Certified bond orders and charges of a C₁₂H₁₀ hydrocarbon with one hexagon and one heptagon in the Hubbard model

The molecule is C₁₂H₁₀, with the SMILES C=C1C=Cc2ccccc2C=C1. Its 12 carbons, numbered in that order, have one π orbital each, and the 13 bonds are 1–2–…–12, 2–12 and 5–10. The Hamiltonian is H = −Σ tᵢⱼhᵢⱼ + U Σ nᵢ↑nᵢ↓, where hᵢⱼ = Σσ (c†ᵢσ cⱼσ + h.c.) hops along a bond. The hopping tᵢⱼ is 1.1 on 1–2, 3–4 and 11–12, 0.9 on 2–3, 2–12, 4–5 and 10–11, and 1 on the other bonds, with U = 2.

Consider the lowest state of this finite lattice model with 12 π electrons and total spin S = Sᶻ = 0, or the equal mixture if there are several. We bound its expectation values of 12 local operators X, such as h₃₄, n₁, n₃↑n₃↓ and S₃·S₄. A bond's order is ⟨hᵢⱼ⟩/2.

Bounds are rounded outwards (lower ones down, upper ones up). Ratios and percentages come from the printed numbers.

The Hückel levels are −2.269, −1.824, −1.420, −1.231, −0.849, −0.407, 0.630, 0.641, 1.144, 1.417, 1.959 and 2.210, so 12 free electrons close a shell below a gap of 1.037. Atom by atom, the frontier orbitals are (0.59, 0.22, −0.31, −0.30, 0.25, 0.12, −0.20, −0.20, 0.12, 0.25, −0.30, −0.31) at −0.407 and (0.51, −0.29, −0.21, 0.36, 0.01, −0.33, 0.20, 0.20, −0.33, 0.01, 0.36, −0.21) at 0.630. A Lanczos vector of spin 0 over 853,776 determinants shows that the lowest singlet has ⟨H⟩ ≤ −10.8773, against −9.9975 for the best determinant found, a correlation energy of 0.8798. So that singlet's ⟨X⟩ lies between the least and greatest values over all moments that obey its ceiling on ⟨H⟩, make ⟨A†B⟩ a positive semidefinite matrix, and have ⟨A†Z⟩ = 0 for Z = Σnᵢ − 12 and the total Sᶻ and S⁺. They are also invariant under spin rotations and the symmetry (3↔12, 4↔11, 5↔10, 6↔9, 7↔8). A and B run over 1, cᵢσ, nᵢ, nᵢ↑nᵢ↓, cᵢ↑cᵢ↓ and the spins Sᵢ and the families below, together with adjoints, spin-rotated images and i ↔ j.

level | added | moments | ⟨H⟩ ≥ | room under the ceiling | room/correlation energy | seconds for all X
1 | nᵢ↓cᵢ↑ on the 12 atoms | 364 | −11.3325 | 0.4552 | 52% | 4.3
2 | Sᶻᵢcⱼ↑ + S⁻ᵢcⱼ↓ on the 13 bonds | 777 | −11.0739 | 0.1966 | 22% | 17
3 | Sᶻᵢcₖ↑ + S⁻ᵢcₖ↓ on the 17 pairs i, k two bonds apart | 1719 | −10.9948 | 0.1175 | 13% | 120
4 | stationarity conditions, ⟨[H, A†B]⟩ = 0, true of any eigenstate, for A and B of the form cᵢ↑ or nᵢ↓cᵢ↑ | 1812 | −10.9944 | 0.1171 | 13% | 160

Each end of each interval on ⟨X⟩ has its own verified certificate.

X | free electrons | level 1 | level 2 | level 3 | level 4 | symmetry-averaged trial state
h₁₂ | 1.688 | [0.56, 1.95] | [1.00, 1.88] | [1.167, 1.829] | [1.270, 1.755] | 1.602
h₂₃ | 0.748 | [0.19, 1.23] | [0.35, 1.07] | [0.421, 0.980] | [0.547, 0.868] | 0.679
h₃₄ | 1.714 | [0.89, 1.88] | [1.21, 1.81] | [1.337, 1.779] | [1.383, 1.730] | 1.625
h₄₅ | 0.780 | [0.19, 1.40] | [0.36, 1.16] | [0.437, 1.044] | [0.564, 0.914] | 0.699
h₅₆ | 1.245 | [0.49, 1.65] | [0.75, 1.53] | [0.862, 1.467] | [0.990, 1.340] | 1.199
h₃₄ − h₂₃ | 0.966 | [−0.18, 1.55] | [0.24, 1.37] | [0.436, 1.291] | [0.590, 1.118] | 0.946
n₁ | 1.100 | [0.53, 1.50] | [0.71, 1.35] | [0.790, 1.278] | [0.927, 1.137] | 1.033
n₃ | 0.984 | [0.69, 1.30] | [0.79, 1.20] | [0.834, 1.148] | [0.939, 1.047] | 0.991
n₃↑n₃↓ | 0.242 | [0.01, 0.37] | [0.05, 0.29] | [0.079, 0.260] | [0.110, 0.218] | 0.165
n₅↑n₅↓ | 0.244 | [0.02, 0.36] | [0.07, 0.30] | [0.101, 0.272] | [0.125, 0.240] | 0.189
S₂·S₃ | −0.052 | [−0.64, 0.64] | [−0.29, 0.05] | [−0.189, 0.016] | [−0.182, 0.012] | −0.069
S₃·S₄ | −0.275 | [−0.66, 0.66] | [−0.53, −0.24] | [−0.498, −0.279] | [−0.486, −0.298] | −0.405

Level 2 proves that bond 3–4 has a higher order than 2–3. Level 3 proves that the interaction lowers ⟨S₃·S₄⟩. Level 4 proves that the interaction lowers ⟨n₃↑n₃↓⟩. No level proves that atom 1 has a negative π charge, as in the trial state. Subtracting level 4's intervals of h₃₄ and h₂₃ would give [0.515, 1.183], 1.27 times as wide as bounding the difference itself. Stationarity narrows the intervals by 5% for S₂·S₃ up to 66% for n₃.

A worse trial state raises the ceiling. At level 3 the interval for h₂₃ then grows like this:

ceiling raised by | room | interval | width/√room
0 | 0.1175 | [0.421, 0.980] | 1.6
0.1 | 0.2175 | [0.312, 1.066] | 1.6
0.4 | 0.5175 | [0.086, 1.218] | 1.6
2 | 2.1175 | [−0.582, 1.415] | 1.4

From the first row to the third, the width goes as the room to the power 0.48, near the ½ expected if the least energy at fixed ⟨X⟩ is quadratic in ⟨X⟩.